A bound from hypervirial identities for a quartic potential in two dimensions

(a) A particle in two dimensions has H = −∇² + V with V = 4r⁴ (ħ²/2m = 1). E₀ is its lowest energy. Bound E₀ from below using only the relations between the moments of an eigenstate.
(b) E₀ is its lowest energy with angular momentum ℓ = 1. The rest is as in (a).

Bounds are rounded outwards (lower ones down, upper ones up). Gaps and percentages come from the rounded numbers as printed.

(a) The ground state has no node, so work among radial states. Here ∇²ψ = ψ″ + ψ′/r, with weight r.

In an eigenstate the commutator of H with rⁿ⁺¹ d/dr averages to zero. Eliminating ψ′² by the equation of motion leaves E⟨rⁿ⟩ = ⟨rⁿV + rⁿ⁺¹V′/(2n + 2)⟩ − (n³/(4(n + 1)))⟨rⁿ⁻²⟩. A combination of these reads E⟨w⟩ = ⟨wU⟩, and if its weight w(r) is positive then E ≥ inf U.

Here
  n = 0: E = ⟨12r⁴⟩
  n = 2: E⟨r²⟩ = ⟨20r⁶/3 − 2/3⟩
  n = 4: E⟨r⁴⟩ = ⟨28r⁸/5 − 16r²/5⟩
The weight w = r⁴ − 7r²/5 + 3/5 = (r² − 7/10)² + 11/100 gives wU = 28r⁸/5 − 28r⁶/3 + 36r⁴/5 − 16r²/5 + 14/15, and
  (5r⁴ − 7r² + 3)(U − 7/5) = 28r⁸ − 140r⁶/3 + 29r⁴ − 31r²/5 + 7/15 = (r² − 1/6)²[28(r² − 2/3)² + 10/3] + 13r²/135 + 23/810 ≥ 0
so E₀ ≥ 7/5 = 1.4.

Upper bound. The mean energy of any trial state is at least E₀. The state ψ = e^(−ar²/2) has ⟨rⁿ⁺²⟩/⟨rⁿ⟩ = (n + 2)/(2a), and kinetic energy a. So ⟨H⟩ = a + 8/a², which has a minimum near a = 2.52, and a = 5/2 gives E₀ ≤ 5/2 + 32/25 = 189/50 = 3.78.

So 1.40 ≤ E₀ ≤ 3.78, a gap of 64% of the zero-point energy. Numerically (uncertified) E₀ ≈ 3.722. On the same scale the lower bound misses it by 62%, and the upper by 1.6%.

(b) Writing ψ = re^(iθ)f(r) makes f a radial function in 4 dimensions, with ∇²f = f″ + 3f′/r and weight r³.

Eliminating f′² by the equation of motion leaves E⟨rⁿ⟩ = ⟨rⁿV + rⁿ⁺¹V′/(2n + 2)⟩ − (n(n − 2)(n + 2)/(4(n + 1)))⟨rⁿ⁻²⟩.

Here
  n = 2: E⟨r²⟩ = ⟨20r⁶/3⟩
  n = 4: E⟨r⁴⟩ = ⟨28r⁸/5 − 12r²/5⟩
  n = 6: E⟨r⁶⟩ = ⟨36r¹⁰/7 − 48r⁴/7⟩
The weight w = r⁶ − 5r⁴/2 + 2r² = r²(r² − 5/4)² + 7r²/16 gives wU = 36r¹⁰/7 − 14r⁸ + 40r⁶/3 − 48r⁴/7 + 6r², and
  (2r⁴ − 5r² + 4)(U − 3) = 72r⁸/7 − 28r⁶ + 62r⁴/3 + 9r²/7 = (72/7)r⁴(r² − 49/36)² + 29r⁴/18 + 9r²/7 ≥ 0
so E₀ ≥ 3.

Upper bound. The state f = e^(−ar²/2) has ⟨rⁿ⁺²⟩/⟨rⁿ⟩ = (n + 4)/(2a), and kinetic energy 2a. So ⟨H⟩ = 2a + 24/a², which has a minimum near a = 2.88, and a = 3 gives E₀ ≤ 6 + 8/3 = 26/3 < 8.67.

So 3.00 ≤ E₀ ≤ 8.67, a gap of 66% of the height above the bottom of the well. Numerically (uncertified) E₀ ≈ 8.563. On the same scale the lower bound misses it by 65%, and the upper by 1.2%.